Bazley's projection for a perturbed oscillator in three dimensions

(a) A particle in three dimensions has H = −∇² + V with V = V₀ + P, V₀ = r²/4 and P = 4/r⁴ (ħ²/2m = 1). E₀ is its lowest energy. Bound E₀ from below using only matrix elements of 1/P.
(b) As in (a), with P = 12/r⁴.

Bounds are rounded outwards (lower ones down, upper ones up). Gaps and percentages come from the rounded numbers as printed.

(a) The ground state has no node, so work among radial states. Here ∇²ψ = ψ″ + 2ψ′/r, with weight r².

With V₀ alone the levels are eₙ = (1/2)(4n + 3), so E₀ ≥ 3/2. As P > 0, Cauchy–Schwarz gives P ≥ Σ|φᵢ⟩(M⁻¹)ᵢⱼ⟨φⱼ| over the first few eigenfunctions, with Mᵢⱼ = (φᵢ, φⱼ/P). This leaves all other levels unmoved. Here 1/P = r⁴/4. In units of ‖φ₀‖², integrals are averages over e^(−r²/2), with ⟨rⁿ⁺²⟩/⟨rⁿ⟩ = n + 3.

Start with φ₀ = e^(−r²/4):
  M₀₀ = ⟨r⁴/4⟩ = 15/4
The lowest level moves to 3/2 + 4/15 = 53/30, which is under e₁ = 7/2 and so bounds E₀.

Add φ₁ = (1 − r²/3)e^(−r²/4), of energy 7/2 and squared norm 2/3:
  M₀₁ = ⟨r⁴/4 − r⁶/12⟩ = 15/4 − 35/4 = −5
  M₁₁ = ⟨r⁴/4 − r⁶/6 + r⁸/36⟩ = 15/4 − 35/2 + 105/4 = 25/2
On this span the operator is diag(e) + M⁻¹diag(‖φ‖²) = [[29/14, 16/105], [8/35, 253/70]]. Its characteristic equation 2100E² − 11940E + 15649 = 0 has no root below 2.04, which is under e₂ = 11/2 and so bounds E₀.

Upper bound. Take ψ = r²φ with φ = e^(−r²/4). Averaging over the normalized φ², ⟨rⁿ⁺²⟩/⟨rⁿ⟩ = n + 3, so ⟨r²⟩ = 3, ⟨r⁴⟩ = 15 and ⟨r⁶⟩ = 105. Then
  norm = ⟨r⁴⟩ = 15
  kinetic = ⟨r⁶/4 − 2r⁴ + 4r²⟩ = 105/4 − 30 + 12 = 33/4
  potential = ⟨r⁶/4 + 4⟩ = 105/4 + 4 = 121/4
and E₀ ≤ (33/4 + 121/4)/15 = 77/30 < 2.567.

So 2.040 ≤ E₀ ≤ 2.567, a gap of 54% of the shift that P causes (0.981). Numerically (uncertified) E₀ ≈ 2.4807. On the same scale the lower bounds 1.500, 1.766 and 2.040 miss it by 100%, 73% and 45%, and the upper by 8.8%.

(b) With V₀ alone the levels are eₙ = (1/2)(4n + 3), so E₀ ≥ 3/2. Here 1/P = r⁴/12.

Start with φ₀ = e^(−r²/4):
  M₀₀ = ⟨r⁴/12⟩ = 5/4
The lowest level moves to 3/2 + 4/5 = 23/10, which is under e₁ = 7/2 and so bounds E₀.

Add φ₁ = (1 − r²/3)e^(−r²/4), of energy 7/2 and squared norm 2/3:
  M₀₁ = ⟨r⁴/12 − r⁶/36⟩ = 5/4 − 35/12 = −5/3
  M₁₁ = ⟨r⁴/12 − r⁶/18 + r⁸/108⟩ = 5/4 − 35/6 + 35/4 = 25/6
On this span the operator is diag(e) + M⁻¹diag(‖φ‖²) = [[45/14, 16/35], [24/35, 269/70]]. Its characteristic equation 700E² − 4940E + 8427 = 0 has no root below 2.88, which is under e₂ = 11/2 and so bounds E₀.

Add φ₂ = (1 − 2r²/3 + r⁴/15)e^(−r²/4), of energy 11/2 and squared norm 8/15:
  M₀₂ = ⟨r⁴/12 − r⁶/18 + r⁸/180⟩ = 5/4 − 35/6 + 21/4 = 2/3
  M₁₂ = ⟨r⁴/12 − r⁶/12 + 13r⁸/540 − r¹⁰/540⟩ = 5/4 − 35/4 + 91/4 − 77/4 = −4
  M₂₂ = ⟨r⁴/12 − r⁶/9 + 13r⁸/270 − r¹⁰/135 + r¹²/2700⟩ = 5/4 − 35/3 + 91/2 − 77 + 1001/20 = 122/15
On this span the operator is diag(e) + M⁻¹diag(‖φ‖²) = [[289/70, 16/15, 32/105], [8/5, 187/42, 32/105], [4/7, 8/21, 239/42]]. Its characteristic equation 29400E³ − 419580E² + 1917314E − 2763813 = 0 has no root below 2.971, which is under e₃ = 15/2 and so bounds E₀.

Upper bound. Take ψ = (r² + r⁴/3)φ with φ = e^(−r²/3). Averaging over the normalized φ², ⟨rⁿ⁺²⟩/⟨rⁿ⟩ = 3(n + 3)/4, so ⟨r²⟩ = 9/4, ⟨r⁴⟩ = 135/16, ⟨r⁶⟩ = 2835/64, ⟨r⁸⟩ = 76545/256 and ⟨r¹⁰⟩ = 2525985/1024. Then
  norm = ⟨r⁸/9 + 2r⁶/3 + r⁴⟩ = 8505/256 + 945/32 + 135/16 = 18225/256
  kinetic = ⟨4r¹⁰/81 − 8r⁸/27 − 4r⁶/9 + 8r⁴/3 + 4r²⟩ = 31185/256 − 2835/32 − 315/16 + 45/2 + 9 = 11529/256
  potential = ⟨r¹⁰/36 + r⁸/6 + r⁶/4 + 4r⁴/3 + 8r² + 12⟩ = 280665/4096 + 25515/512 + 2835/256 + 45/4 + 18 + 12 = 699105/4096
and E₀ ≤ (11529/256 + 699105/4096)/(18225/256) < 3.031.

So 2.971 ≤ E₀ ≤ 3.031, a gap of 4.0% of the shift that P causes (1.49). Numerically (uncertified) E₀ ≈ 2.9910. On the same scale the lower bounds 1.500, 2.300, 2.880 and 2.971 miss it by 100%, 46%, 7.4% and 1.3%, and the upper by 2.7%.